Is there a gap in a chain of 4 species with biased exchange?

Each site of an infinite chain has the states |0⟩, |1⟩, |2⟩, |3⟩, and H = Σhᵢ, where hᵢ acts on 2 consecutive sites as 2P₁ + P₂ + 2P₃ + 3P₄ + P₅ + 2P₆, with orthogonal projectors on
P₁: |01⟩ − 2|10⟩
P₂: |02⟩ − 3|20⟩
P₃: |03⟩ − 4|30⟩
P₄: |12⟩ − 3|21⟩
P₅: 2|13⟩ − 3|31⟩
P₆: 2|23⟩ − 3|32⟩
Bound Δ, the infimum of the positive spectrum over all finite defects and domain walls between zero-energy states.

All bounds are rounded outwards (lower ones down, upper ones up). The percentage width comes from the printed bounds, as does the factor after “at least”, which is rounded down.

The moves conserve the counts N(1), N(2) and N(3). Up to period 3, the repeating patterns on which no term acts are 0, 1, 2 and 3.

Upper bounds. H maps a finite defect in such patterns only to other shapes and positions of it, and any positive level among these is at least Δ (z is the Bloch phase per step, tried at ±1). A search of hundreds of defects for low levels gave these examples:
- …000 3 000… only hops, in steps of 1. On it 17H = 34 − 8z − 8z⁻¹. At z = 1 this is 18/17.
- …000 1 000… only hops, in steps of 1. On it 5H = 10 − 4z − 4z⁻¹. At z = 1 this is 2/5.
- …111 3 111… only hops, in steps of 1. On it 13H = 13 − 6z − 6z⁻¹. At z = 1 this is 1/13.

On 3 sites, h₁+h₂ splits the strings on which it acts into connected classes. Those with the lowest nonzero levels are:
002 020 200 (and 1 more with this spectrum): [[1,−3,0], [−3,10,−3], [0,−3,9]]/10, eigenvalues 0, 7/10, 13/10
012 021 102 120 201 210: [[7,−9,−8,0,0,0], [−9,28,0,0,−3,0], [−8,0,17,−3,0,0], [0,0,−3,12,0,−9], [0,−3,0,0,13,−8], [0,0,0,−9,−8,43]]/10, characteristic polynomial x(400x⁵ − 4800x⁴ + 21000x³ − 41568x² + 37097x − 12012), eigenvalues 0, 0.812, 1.18, 2.07, 3.22, …
013 031 103 130 301 310: [[782,−510,−884,0,0,0], [−510,895,0,0,−520,0], [−884,0,1898,−520,0,0], [0,0,−520,2420,0,−510], [0,−520,0,0,2522,−884], [0,0,0,−510,−884,2533]]/1105, eigenvalues 0, 0.831, 1.37, 1.99, 2.55, …
113 131 311 (and 1 more with this spectrum): [[4,−6,0], [−6,13,−6], [0,−6,9]]/13, eigenvalues 0, 7/13, 19/13
123 132 213 231 312 321: [[119,−120,−117,0,0,0], [−120,220,0,0,−60,0], [−117,0,391,−60,0,0], [0,0,−60,170,0,−120], [0,−60,0,0,129,−117], [0,0,0,−120,−117,531]]/130, eigenvalues 0, 0.659, 1.04, 2.25, 3.46, …

A short certificate, checked exactly, is M = {h₁,h₂} + ΣᵢΣ_P aᵢ(P) g(P) Pᵢ ≥ 0, where h = Σg(P) P:
projector | g | a₁, a₂ | g − Σa
P₁, P₃, P₆ | 2 | 1, 0.94 | 0.06
P₂ | 1 | 0.5, 0.44 | 0.06
P₄ | 3 | 1.4, 1.54 | 0.06
P₅ | 1 | 0.45, 0.49 | 0.06
The anticommutators have total weight 1 at distance 1, as in H², and farther terms commute and have products ≥ 0. So the translates of M add up to at most H² − 0.06H, and Δ ≥ 0.06.

Lower bounds. Let εₘ be the least nonzero level of m consecutive terms with open ends. Terms more than 1 apart commute, so their products are ≥ 0, and ‖h‖ ≤ 3. Squaring the block and adding its translates, as Knabe did, then gives Δ ≥ (mεₘ − 3)/(m − 1), which no length below makes positive. More flexibly, a semidefinite program makes Σᵢⱼhᵢhⱼ/(m − |i − j|) − γΣhᵢ/m + Y⊗1 − 1⊗Y ≥ 0 on the block, where Y acts on the excited states of m − 1 terms, within each class of strings that they connect. Over all translates Y cancels and only distant products are missing, so H² ≥ γH and Δ ≥ γ.
m | largest matrix | εₘ ≥ | in the class of | unknowns in Y | γ | seconds
2 | 6 | 7/13 | 113 | 6 | 0.0661 | 0.04
3 | 24 | 0.3472 | 1113 | 96 | 0.0769230 | 0.1
4 | 60 | 0.2532 | 11113 | – | not run | 0.05
5 | 180 | 0.2005 | 111113 | – | not run | 0.2

What mattered at m = 3. Each version of that inequality is limited by a worst block state (uncertified), whose products at distance 0, 1, … add up to about the best γ, in units of its energy. With Y = 0 it has 18, 50, 32% of its energy on successive terms, whereas Y forces equal shares.
version | % of its energy in the leading parts of h | products by distance | γ
Y = 0 | P₅: 46, P₄: 29, P₆: 25 | 1.821, −1.848, 0.002 | none
no products beyond distance 1 | P₅: 100 | 1.0000, −0.9231 | 0.0769230
full | P₅: 100 | 1.0000, −0.9231, ≈0 | 0.0769230

So 0.0769230 ≤ Δ ≤ 1/13, a width of under 0.001% of the upper bound. The level ε₅ exceeds Δ by a factor of at least 2.6.